31 particles with the Coulomb repulsion 1/r in a periodic 2D cell

31 identical classical particles lie in a periodic cell of area 31, which is a 1 : √2 rectangle. They and their images interact by v(r) = 1/r, in a uniform neutralizing background. Enclose e₀, the least value of the energy per particle e.

Bounds, including those on the frustration, are rounded outwards (lower ones down, upper ones up) after allowing for numerical error, which can move even a round value. Gaps come from the printed bounds.

The edges are 4.682, 6.621, and the wave exp(2πik·x) with indices (n₁ n₂) has k² = q/43.841, where q = 2n₁² + n₂². Take Ewald's split v = s + w with s = erfc(√π r)/r, and let a hat denote the Fourier transform. Then e = b + ½ Σ s(r) + ½ Σ m ŵ(k). The first sum is over a particle's partners and images, averaged over particles, and the second over k ≠ 0, with m = |Σ exp(2πik·x)|²/961. The constant is b = [−ŝ(0) − w(0)]/2 = −2. Both sums are nonnegative, so e₀ ≥ −2.0001.

A Bravais lattice fits if its reciprocal basis has integer indices with determinant ±31. The best found are:
basis | q | first three r (partners) | ½ Σ s | ½ Σ m ŵ | e, at most
(3 5) (5 −2) | 43, 54 | 0.99 (2), 1.11 (2), 1.14 (2) | 0.02179 | 0.02179 | −1.95642
(4 −3) (1 7) | 41, 51 | 0.967 (2), 1.079 (2), 1.227 (2) | 0.02397 | 0.02397 | −1.95206
(1 6) (5 −1) | 38, 51 | 0.931 (2), 1.079 (2), 1.359 (2) | 0.02804 | 0.02804 | −1.9439
(3 −4) (4 5) | 34, 57 | 0.881 (2), 1.14 (2), 1.376 (2) | 0.03524 | 0.03524 | −1.9295
None of 304 numerical descents beats the first.

Following Delsarte and Yudin, move a function g(x) = Σ g_k cos(2πk·x)/31 from the first sum to the second. Both stay nonnegative if g lies below s summed over images and g_k ≥ −ŵ(k), and the bound rises by [g₀ − g(0)]/2. Linear programs find g, and Taylor bounds on boxes prove the inequality. Gaps are relative to the 0.0436 between b and the upper bound. Unused waves have g_k = 0, so their ½ Σ m ŵ is dropped, which is listed for the best trial on the same scale. The relaxed (dual) optimum can give an unused wave an impossible m ≤ −0.002, and the first with k² < 5.5 is named.
q up to | waves | lower bound | gap | dropped | violated | seconds
12 | 30 | −1.9957 | 90% | 50% | m(0 4) = −0.24 | 0.1
27 | 64 | −1.9831 | 61% | 50% | m(2 5) = −0.41 | 0.3
49 | 106 | −1.9792 | 52% | 20% | m(2 7) = −0.087 | 0.5
98 | 212 | −1.96049 | 9.3% | under 0.1% | m(3 9) = −0.23 | 0.7
147 | 328 | −1.95985 | 7.9% | under 0.1% | m(5 10) = −0.11 | 0.8
219 | 492 | −1.95981 | 7.8% | under 0.1% | m(10 5) = −0.099 | 1.2
So −1.95981 ≤ e₀ ≤ −1.95642.

Some waves of the best certificate, with m averaged over those related by symmetry (uncertified; 0 means zero within the solvers' tolerance):
indices | number | q | k | ŵ | ŵ + g_k | m, relaxed | m, trial
(0 1) | 2 | 1 | 0.151 | 4.67 | 4.69 | 0 | 0
(1 0) | 2 | 2 | 0.214 | 2.77 | 2.79 | 0 | 0
(1 1) | 4 | 3 | 0.262 | 1.96 | 1.97 | 0 | 0
(3 4) | 4 | 34 | 0.881 | 0.0310 | 0.0109 | 0 | 0
(0 6) | 2 | 36 | 0.906 | 0.0255 | 0.00749 | 0 | 0
(4 2) | 4 | 36 | 0.906 | 0.0255 | 0.00693 | 0 | 0
(1 6) | 4 | 38 | 0.931 | 0.0211 | 0.00438 | 0 | 0
(4 3) | 4 | 41 | 0.967 | 0.0159 | 0.0013 | 0 | 0
(3 5) | 4 | 43 | 0.990 | 0.0132 | 0 | 0.012 | 0.50
(2 6) | 4 | 44 | 1.002 | 0.0120 | 0 | 0.12 | 0
(4 4) | 4 | 48 | 1.046 | 0.00833 | 0 | 0.28 | 0
(0 7) | 2 | 49 | 1.057 | 0.00761 | 0 | 0.16 | 0
(5 0) | 2 | 50 | 1.068 | 0.00696 | 0 | 0.12 | 0
(1 7) | 4 | 51 | 1.079 | 0.00636 | 0 | 0.21 | 0
(5 1) | 4 | 51 | 1.079 | 0.00636 | 0 | 0.20 | 0
(3 6) | 4 | 54 | 1.110 | 0.00487 | 0 | 0.28 | 0
(5 2) | 4 | 54 | 1.110 | 0.00487 | 0 | 0.16 | 0.50
(2 7) | 4 | 57 | 1.140 | 0.00374 | 0 | 0.065 | 0.50
(4 5) | 4 | 57 | 1.140 | 0.00374 | 0 | 0.055 | 0
(5 3) | 4 | 59 | 1.160 | 0.00314 | 0 | 0.0029 | 0
(8 3) | 4 | 137 | 1.768 | 5.30×10⁻⁶ | 0.00014 | 0 | 0.50
Over all waves, and from unrounded values, the trial's ½ Σ (ŵ + g_k) m is 6% of the gap, with 4% from (8 3), and its pairs' s − g is the rest.

The infinite triangular crystal has e = −1.960516. This cell provably frustrates it, by between 0.00070 and 0.0041 per particle.